Choosing N-representability conditions beyond P, Q and G: one C–C π bond and two Si–C σ bonds of the molecule C[SiH2]C1=CO1

The molecule C₃H₆OSi (SMILES C[SiH2]C1=CO1, with its heavy atoms numbered from the left). Bond lengths in Å: C1–Si 1.90; Si–C3 1.85; C3–C4 1.29. We keep 6 electrons in 6 atom-centred combinations of RHF/6-31G orbitals, and freeze the other 40. They are 1 = sp(Si→C3), 2 = sp(C3→Si), 3 = sp(C1→Si), 4 = sp(Si→C1), 5 = p(C3), 6 = p(C4).

H = Σ h_pq E_pq + ½ Σ (pq|rs)(E_pq E_rs − δ_qr E_ps), where E_pq = a_p†a_q + b_p†b_q, and a and b annihilate up and down electrons. Our bounds are for this finite model, defined by these rounded integrals, with h_pq = h_qp, (pq|rs) = (qp|rs) = (rs|pq) and all others zero. All energies are in millihartree.
h11 = −1777, h22 = −2498, h33 = −1776, h44 = −1714, h55 = −2177, h66 = −1507, h12 = −370, h13 = −40, h14 = −162, h24 = −15, h34 = −337, h56 = −132
(11|11) = 438, (11|22) = 384, (11|33) = 279, (11|44) = 387, (11|55) = 310, (11|66) = 183, (22|22) = 786, (22|33) = 220, (22|44) = 291, (22|55) = 604, (22|66) = 289, (33|33) = 733, (33|44) = 379, (33|55) = 192, (33|66) = 137, (44|44) = 464, (44|55) = 244, (44|66) = 158, (55|55) = 618, (55|66) = 335, (66|66) = 629
(12|12) = 14, (13|13) = 2, (14|14) = 45, (15|15) = 7, (16|16) = 1, (24|24) = 3, (25|25) = 83, (26|26) = 2, (34|34) = 15, (45|45) = 1, (56|56) = 5
(11|12) = 21, (11|13) = 3, (11|14) = 23, (11|24) = −2, (11|34) = 7, (11|56) = −3, (22|12) = 18, (22|13) = 2, (22|14) = 30, (22|23) = 2, (22|24) = −18, (22|56) = −18, (33|12) = −5, (33|13) = −12, (33|14) = 24, (33|24) = 2, (33|34) = 14, (44|12) = 1, (44|14) = 23, (44|24) = 2, (44|34) = 30, (44|56) = −1, (55|12) = 11, (55|13) = 2, (55|14) = 22, (55|23) = 1, (55|24) = −15, (55|34) = −1, (55|56) = −9, (66|12) = 7, (66|13) = 1, (66|14) = 9, (66|24) = −6, (66|34) = −1, (66|56) = −10
(12|13) = 1, (12|14) = 7, (12|24) = −1, (12|34) = −1, (12|56) = 1, (13|14) = −1, (13|24) = −1, (14|24) = −3, (14|34) = 6, (15|16) = 1, (15|25) = 10, (15|26) = −1, (16|25) = 2, (24|34) = 1, (24|56) = 1, (25|26) = −9, (25|35) = −1, (25|45) = −3, (25|46) = 1

How cheaply can we bound the energy E of the lowest singlet to within 0.15? The variational 2-RDM (two-electron reduced density matrix) lower bound, or bootstrap, is a semidefinite program. Its unknowns are the one- and two-body moments (expectation values), and it minimizes ⟨H⟩ under conditions that the true state meets. The moments that it finds, the minimizer, need not be those of any state. They can be taken real, and averaged over spin rotations and the changes of orbitals' signs that leave H unchanged. We start with the sum rules ⟨N⟩ = 6, ⟨E_pq N⟩ = 6⟨E_pq⟩ and ⟨S²⟩ = 0, and with ⟨O†O⟩ ≥ 0 for every O that removes two electrons (the P condition), adds two (Q) or moves one (G). At each step we try further conditions, going on to larger ones, up to a limit, if none gains much. We shortlist them by their results, and from that list keep the cheapest that meets the target, or else the cheapest that gains at least three quarters as much as the best.

For orbital 1, say, α1 = a1†a1, β1 = b1†b1, α1′ = 1 − α1, n1 = E11, q1 = n1 − 1, S1 is its spin, and s1 projects on single occupation. A configuration lists the number of electrons in each orbital. The upper bound comes from a trial state, here the lowest singlet eigenvector, at −8494.100. Its main configurations, with their weights rounded down, are 111111 18.5%, 021111 16.2%, 112011 11.1%, 022011 9.4%, 111120 6.2%, 021120 4.3%. Numbers are computed in floating point unless they are called proved. Proved bounds are rounded outwards. Unproved energies and gains can be off by 1 in their last digit, as we round them so that they add up. Working uses the printed numbers, an expectation value given without working uses the unrounded moments, and a 0 may be a small number rounded.

Step 1. P, Q and G give −8496.639, which leaves a gap of 2.539. We show a few of the moments, rounded, in units of 10⁻⁵. We mostly pick ones that differ a lot from the trial state's, or that a test below depends on.
moment | meaning | trial state | minimizer
s6 | p(C4) singly occupied | 68156 | 68494
q2q5 | excess electrons in sp(C3→Si) times excess electrons in p(C3) | 841 | 477
S1·S4 | spin correlation of sp(Si→C3) and sp(Si→C1) | 337 | 1171
S2·S3 | spin correlation of sp(C3→Si) and sp(C1→Si) | 216 | 1008
S2·S4 | spin correlation of sp(C3→Si) and sp(Si→C1) | −484 | −1269
E41² | a pair from sp(Si→C3) to sp(Si→C1) | −171 | −828
E52E62 | electrons from sp(C3→Si) to p(C3) and from sp(C3→Si) to p(C4) | 1326 | 2821
Against the trial state, the minimizer changes the terms of H that move no electrons by −4.15. Among the others, it saves most on moving a pair from sp(Si→C3) to sp(Si→C1) (−0.30), then two electrons from sp(C3→Si) to p(C3) and p(C4) (−0.27), then two electrons from sp(Si→C3) and sp(C3→Si) to p(C3) (−0.25).

Erdahl's T1 condition is ⟨O†O + OO†⟩ ≥ 0 for any sum O of products of three annihilators. The three-body terms cancel. T2 is like T1, but for products of a creator followed by two annihilators. The negative eigenvalues of the whole T1 matrix, over spin orbitals, add up to −6468 in those units, with most weight on products of the orbitals 256 (7%), 134 (7%), 126 (7%) and 125 (6%). Those of T2 add up to −30581, led by 5†12 (4%), 1†56 (3%), 6†12 (3%) and 2†56 (3%).

To find the numbered tests, we scan thousands of simple inequalities at the minimizer, and pick a few that it breaks, favouring short ones with a large estimated gain.

(1) This tests the amplitude for moving two electrons from sp(C3→Si) to p(C3) and p(C4) with the T1 operators u = a5a6b6 and v = a2b2a6, writing (u,v) for ⟨u†v + vu†⟩.
(u,u) = ⟨α5α6β6 + α5′α6′β6′⟩ = ⟨1 − α5 − α6 − β6 + α5α6 + α5β6 + α6β6⟩ = 100000 − 55374 − 44641 − 44641 + 35 + 34231 + 10394 = 4
(v,v) = ⟨α2β2α6 + α2′β2′α6′⟩ = ⟨1 − α2 − β2 − α6 + α2β2 + α2α6 + β2α6⟩ = 100000 − 67252 − 67252 − 44641 + 41992 + 30129 + 31471 = 24447
(u,v) = ⟨−a5†b6†b2a2⟩ = −1410
For O = 20u + v, (O,O) = 400(4) + 24447 + 40(−1410) = −30353, which is impossible. The trial state gives 14989. Mixing in 30353/45342 ≈ 67% of the trial state would repair it, so alone it can close at most that much of the gap.

(2) X = β2 + α5 + β5 + α6 + β6 − 2 takes integer values, so X(X − 1) ≥ 0.
⟨½X(X − 1)⟩ = ⟨3 − 2 β2 − 2 α5 − 2 β5 − 2 α6 − 2 β6 + β2α5 + β2β5 + β2α6 + β2β6 + α5β5 + α5α6 + β5α6 + α5β6 + β5β6 + α6β6⟩ = 300000 − 2(67252) − 2(55374) − 2(55374) − 2(44641) − 2(44641) + 35767 + 37097 + 31471 + 30129 + 21143 + 35 + 34231 + 34231 + 35 + 10394 = −31, which is impossible. The trial state gives 42.

T2′ extends T2 by letting each of its two squares add its own single annihilators, on any of the same orbitals, to O. Braces limit O to some orbitals. Three sets in braces give the orbitals for each of O's three factors. We can ask that a few orbitals have a positive reduced density matrix, with only the electron numbers and spins that the other orbitals can complete. Its higher moments are new unknowns, shared with any other condition on those orbitals.
A condition's cost is its number of Lagrange multipliers: one for an equation or inequality, and r(r + 1)/2 for each spin block with r rows, which makes 2034 for P, Q and G. Its least eigenvalue is that of its matrix at the current minimizer, in the moments' units, with a row for each distinct product of operators. Its gain is the rise in the bound when we add it and solve again. A density matrix has a row for each allowed state. Higher moments are chosen to make the least eigenvalue as large as possible, even where kept conditions share them.
To search for good orbitals for a type of condition, we estimate the gains of many choices, solve with up to three of the most promising, and list the best. Other candidates may just take the orbitals of a numbered test. In all we solve with 13 conditions, and list 6.
condition | cost | least eigenvalue | gain
(1) alone | 1 | – | 0.216
T2 on {1,2} | 39 | 104 | 0.000
T2′ on {1,2} | 81 | 49 | 0.000
density matrix of {2,5,6} | 105 | −14 | 0.789
T2′ on {1,2,4}†{5}{5,6} | 196 | −207 | 0.359
T1 on {1,5}{2,5}{1,2,3,6} | 281 | −187 | 0.879
We keep the density matrix of {2,5,6}, and the gap falls to 1.750.

Step 2. The unit is now 10⁻⁴.
moment | meaning | trial state | minimizer
S1·S4 | spin correlation of sp(Si→C3) and sp(Si→C1) | 34 | 101
S2·S3 | spin correlation of sp(C3→Si) and sp(C1→Si) | 22 | 85
S2·S4 | spin correlation of sp(C3→Si) and sp(Si→C1) | −48 | −108
E42 | an electron from sp(C3→Si) to sp(Si→C1) | 229 | 233
E41² | a pair from sp(Si→C3) to sp(Si→C1) | −17 | −88

The negative eigenvalues of T1 add up to −627, led by 234 (7%), 125 (7%), 134 (6%) and 123 (6%). Those of T2 add up to −2703, led by 6†12 (3%), 2†34 (3%), 5†12 (3%) and 1†12 (2%).

(3) This tests the amplitude for moving two electrons from sp(Si→C3) to sp(C3→Si) and sp(Si→C1) with the T1 operators u = b1a3a4, v = b2a3a4 and w = a1b1a3.
(u,u) = ⟨β1α3α4 + β1′α3′α4′⟩ = ⟨1 − β1 − α3 − α4 + β1α3 + β1α4 + α3α4⟩ = 6
(v,v) = ⟨β2α3α4 + β2′α3′α4′⟩ = ⟨1 − β2 − α3 − α4 + β2α3 + β2α4 + α3α4⟩ = 20
(w,w) = ⟨α1β1α3 + α1′β1′α3′⟩ = ⟨1 − α1 − β1 − α3 + α1β1 + α1α3 + β1α3⟩ = 2165
(u,v) = ⟨−b2†b1 + b2†b1α3 + b2†b1α4⟩ = 6
(u,w) = ⟨−a4†a1 + a4†a1β1 + a4†a1α3⟩ = −85
(v,w) = ⟨a4†b2†b1a1⟩ = 172
For O = 9u − 8v + w, (O,O) = 81(6) + 64(20) + 2165 − 144(6) + 18(−85) − 16(172) = −1215, which is impossible. The trial state gives 258. So alone it can close at most 1215/1473 ≈ 82% of the gap.

We solve with 14 conditions, and list 6.
condition | cost | least eigenvalue | gain
(3) alone | 1 | – | 0.162
T2 on {1,2} | 39 | 12 | 0.000
T2′ on {1,2} | 81 | 5.4 | 0.000
T1 on {1,2,3,4} | 220 | −21 | 0.719
T1 on {1,5}{2,5}{1,2,3,6} | 281 | −7.7 | 0.267
T2′ on {2,3}†{1,3}{2,4} | 336 | −10 | 0.456
We keep T1 on {1,2,3,4}, and the gap falls to 1.031.

Step 3.
moment | meaning | trial state | minimizer
S2·S5 | spin correlation of sp(C3→Si) and p(C3) | 179 | 193
S3·S5 | spin correlation of sp(C1→Si) and p(C3) | −3 | −65
S3·S6 | spin correlation of sp(C1→Si) and p(C4) | 3 | 60
E52² | a pair from sp(C3→Si) to p(C3) | −107 | −131
E31E42 | electrons from sp(Si→C3) to sp(C1→Si) and from sp(C3→Si) to sp(Si→C1) | 87 | 138

The negative eigenvalues of T1 add up to −383, led by 125 (9%), 346 (6%), 126 (6%) and 124 (5%). Those of T2 add up to −1881, led by 6†12 (4%), 6†56 (3%), 5†12 (3%) and 5†56 (3%).

(4) This tests the amplitude for moving two electrons from sp(Si→C3) and p(C3) to sp(C3→Si) and p(C4) with the T1 operators u = a1a2b5, v = a3a4b5, w = a1b2a5 and x = a2b2a6.
(u,u) = ⟨α1α2β5 + α1′α2′β5′⟩ = ⟨1 − α1 − α2 − β5 + α1α2 + α1β5 + α2β5⟩ = 12
(v,v) = ⟨α3α4β5 + α3′α4′β5′⟩ = ⟨1 − α3 − α4 − β5 + α3α4 + α3β5 + α4β5⟩ = 24
(w,w) = ⟨α1β2α5 + α1′β2′α5′⟩ = ⟨1 − α1 − β2 − α5 + α1β2 + α1α5 + β2α5⟩ = 2357
(x,x) = ⟨α2β2α6 + α2′β2′α6′⟩ = ⟨1 − α2 − β2 − α6 + α2β2 + α2α6 + β2α6⟩ = 2468
(u,v) = ⟨a3†a4†a2a1⟩ = 13
(u,w) = ⟨−a2†b5†b2a5⟩ = 129
(u,x) = ⟨a6†b2†b5a1⟩ = 84
(v,w) = 0
(v,x) = 0
(w,x) = ⟨a2†a6†a5a1⟩ = 2209
For O = 17u − 8v − 2w + x, (O,O) = 289(12) + 64(24) + 4(2357) + 2468 − 272(13) − 68(129) + 34(84) + 32(0) − 16(0) − 4(2209) = −1388, which is impossible. The trial state gives 1295. So alone it can close at most 1388/2683 ≈ 52% of the gap.

We solve with 26 conditions, and list 11.
condition | cost | least eigenvalue | gain
(4) alone | 1 | – | 0.070
T2 on {1,2} | 39 | 17 | 0.000
T1 on {2}{5,6}{1,2,3} | 65 | −9.0 | 0.163
T2′ on {1,2} | 81 | 6.0 | 0.000
T1 on {1,2,4,5} | 220 | −5.2 | 0.085
density matrices of {1,2,4}, {1,5,6} and {2,3,4} | 315 | −0.56 | 0.189
T2′ on {2,3,4} | 606 | −2.7 | 0.058
T2′ on {1,2,4,5}†{2,5}{2,6} | 819 | −3.2 | 0.100
T1 on {1,2,4,5,6} | 875 | −15 | 0.456
density matrices of {1,2,3,4} and {1,2,3,6} | 1720 | −0.37 | 0.829
T2′ on {1,2,3,4}†{5,6}{1,2,3} | 2130 | −14 | 0.331
We keep the density matrices of {1,2,3,4} and {1,2,3,6}, and the gap falls to 0.202.

Step 4. The unit is now 10⁻⁵.
moment | meaning | trial state | minimizer
S3·S6 | spin correlation of sp(C1→Si) and p(C4) | 32 | 61
S4·S5 | spin correlation of sp(Si→C1) and p(C3) | −2 | 27
S4·S6 | spin correlation of sp(Si→C1) and p(C4) | −1 | −31
E41 | an electron from sp(Si→C3) to sp(Si→C1) | 6856 | 6877
E42 | an electron from sp(C3→Si) to sp(Si→C1) | 2294 | 2305
Against the trial state, the minimizer changes the terms of H that move no electrons by −0.395. Among the others, it saves most on moving an electron from sp(Si→C3) to sp(Si→C1) (−0.077), then an electron from sp(C3→Si) to sp(Si→C1) (−0.043).

The negative eigenvalues of T1 add up to −4760, led by 125 (8%), 346 (8%), 355 (7%) and 466 (7%). Those of T2 add up to −22301, led by 6†35 (5%), 5†46 (5%), 6†45 (4%) and 5†36 (4%).

We solve with 15 conditions, and list 7.
condition | cost | least eigenvalue | gain
T2 on {1,5,6} | 423 | −4.9 | 0.000
T2′ on {1,5,6} | 606 | −4.9 | 0.000
T1 on {1,2,4,5,6} | 875 | −65 | 0.026
T1 on {2,4,5}{1,2,4,6}{2,3,5,6} | 1675 | −448 | 0.031
all of T1 | 2695 | −493 | 0.051
T2′ on {2,4,5,6} | 2928 | −19 | 0.065
T2 on {1,2,3,4,5,6}†{3,6}{1,4,5,6} | 4998 | −632 | 0.014
We keep T2′ on {2,4,5,6}, and the gap falls to 0.137.

These four additions cost 4973, and meet the target. Leaving out each addition in turn would lose 0.116, 0.000, 0.823 and 0.065. So T1 on {1,2,3,4}, the costliest that the target can spare, could now be dropped, which would save 220 and leave a gap of 0.137. For comparison, P, Q and G would leave 0.402 with all of T1 at a cost of 2695, or 0.021 with all of T2′ at a cost of 30201.

For the conditions that we kept, the Lagrange multipliers write H as a constant plus terms with nonnegative expectation values (a sum-of-squares certificate, too long to print). Rounding them and the trial state, checking in exact arithmetic and rounding the result outwards proves −8494.238 ≤ E ≤ −8494.100.
Evaluating the certificate in the trial state shows where the remaining gap is, rounded so as to add up: 0.001 in P, 0.008 in Q, 0.069 in G, 0.031 in the density matrix of {2,5,6}, 0.010 in the density matrices of {1,2,3,4} and {1,2,3,6} and 0.018 in T2′ on {2,4,5,6}. The other condition has under 0.001.